Temple and Schur bounds for Ni₃Cu₂ as a 5-site fragment of the triangular lattice

Sites 1, 3, 4 are Ni²⁺ (s = 1); sites 2, 5 are Cu²⁺ (s = 1/2). H = Σ J Sᵢ·Sⱼ over 5 bonds (model values, cm⁻¹):
J = 20 on 2–3, 4–5
J = 9 on 1–3
J = 8 on 3–4
J = 7 on 1–4
Bound E(S), the lowest energy of total spin S, and find the ground state's spin.

Bounds are rounded outwards (lower ones down, upper ones up), and the squared elements w and the terms of Schur's sum are rounded up. Errors and differences come from the printed numbers.

With S(…) summing spins, H is H₀ = 20 S₄·S₅ + 7 S₁·S(4,5) + 8 S(1,2,4,5)·S₃ plus V = S₁·S₃ − 7 S₁·S₅ + 12 S₂·S₃ − 8 S₃·S₅. If S(4,5), S(1,4,5) and S(1,2,4,5) have spins a, b and c, H₀ has Kambe's levels ε = 6.5 a(a+1) + 3.5 b(b+1) − 4 c(c+1) + 4 S(S+1) − 42.5. Piece by piece,
  S₃·S(1,2) ≥ −1×(3/2 + 1) = −2.5
  −7 S₁·S₅ ≥ −7×1×(1/2) = −3.5
  11 S₂·S₃ ≥ −11×(1/2)×(1 + 1) = −11
  −8 S₃·S₅ ≥ −8×1×(1/2) = −4
Pairs in several pieces get their full J: 11 + 1 = 12 on 2–3. So V ≥ −2.5 − 3.5 − 11 − 4 = −21.

By Weyl, a sector's nth level is at least its nth ε − 21; ρ is this bound for n = 2. Its first Kambe state has ⟨H⟩ = η ≥ E, where each bond of V adds J × projection factors × the dot product of the groups it joins. V's squared elements w to other states follow from 6j symbols, and only nonzero ones are listed. Temple gives E ≥ η − Σw/(ρ − η) if η < ρ. The Schur complement gives E ≥ L if L < ρ and Σ w/(ε − 21 − L) ≤ η − L.

S = 0, 4 multiplets: (a, b, c) = (1/2, 1/2, 1) at ε = −43, (1/2, 3/2, 1) at −32.5, (3/2, 1/2, 1) at −23.5, (3/2, 3/2, 1) at −13.
  η = −43 + 1×(2/3)×(−2) − 7×(−1/3)×(−1) + 12×(1/2)×(−2) − 8×(1/18)×(−2) = −520/9, between −57.7778 and −57.7777, and ρ = −53.5.
  To (1/2, 3/2, 1) at −32.5: w = (3×1 − 8)²×2/81 < 0.6173
  To (3/2, 1/2, 1) at −23.5: w = (−3×7 + 4×8)²×2/81 < 2.988
  To (3/2, 3/2, 1) at −13: w = 8²×10/81 < 7.902
  Temple: E ≥ −57.7778 − 11.5073/4.2777 ≥ −60.468.
  Schur: L = −58.441 works, as 0.6173/4.941 + 2.988/13.941 + 7.902/24.441 ≤ 0.125 + 0.2144 + 0.3234 = 0.6628 ≤ 0.6632.

S = 1, 9 multiplets: (a, b, c) = (1/2, 3/2, 2) at ε = −40.5, (1/2, 1/2, 1) at −35, (1/2, 1/2, 0) at −27, (1/2, 3/2, 1) at −24.5, …
  η = −40.5 + 1×(1/2)×(−3) − 7×(−1/3)×(1/2) + 12×(1/4)×(−3) − 8×(−1/12)×(−3) = −311/6, between −51.8334 and −51.8333, and ρ = −56.
  To (1/2, 1/2, 1) at −35: w = (3×1 − 8)²×5/162 < 0.7717
  To (1/2, 3/2, 1) at −24.5: w = (6×1 − 9×12 + 8)²×5/1296 < 34.09
  To (3/2, 3/2, 2) at −21: w = (−5×7 + 3×8)²×1/45 < 2.689
  To (3/2, 1/2, 1) at −15.5: w = 8²×5/324 < 0.9877
  To (3/2, 3/2, 1) at −5: w = 8²×1/81 < 0.7902
  To (3/2, 5/2, 2) at −3.5: w = 8²×1/20 = 3.2
  Temple fails, as η ≥ ρ.
  Schur: L = −56.586 works, as 0.7717/0.586 + 34.09/11.086 + 2.689/14.586 + 0.9877/20.086 + 0.7902/30.586 + 3.2/32.086 ≤ 1.3169 + 3.0751 + 0.1844 + 0.0492 + 0.0259 + 0.0998 = 4.7513 ≤ 4.7526.

Diagonalization certifies −58.0470 ≤ E(0) ≤ −58.0469. Errors from that upper end, relative to η − E ≈ −57.7777 + 58.0469 = 0.2692, with Schur and Ritz keeping the lowest Kambe states exactly:
  Weyl: ≥ −64 (2211%)
  Temple: ≥ −60.468 (899%)
  1 state: ≥ −58.441 (146%), ≤ −57.7777 (100%)
  2 states: ≥ −58.356 (115%), ≤ −57.799 (92%)
  3 states: ≥ −58.263 (80%), ≤ −57.891 (58%)
Second-order perturbation theory, −57.7777 − 0.6173/10.5 − 2.988/19.5 − 7.902/30 ≈ −58.253, is too low by 77% of η − E.

For other spins Weyl gives E(2) ≥ −45.5 from (1/2, 3/2, 2), E(3) ≥ −21.5 from (1/2, 3/2, 2), E(4) ≥ 23.5 from (3/2, 5/2, 3). So S = 0 is lowest, by between −56.586 + 58.0469 = 1.4609 and −51.8333 + 58.047 = 6.2137 cm⁻¹.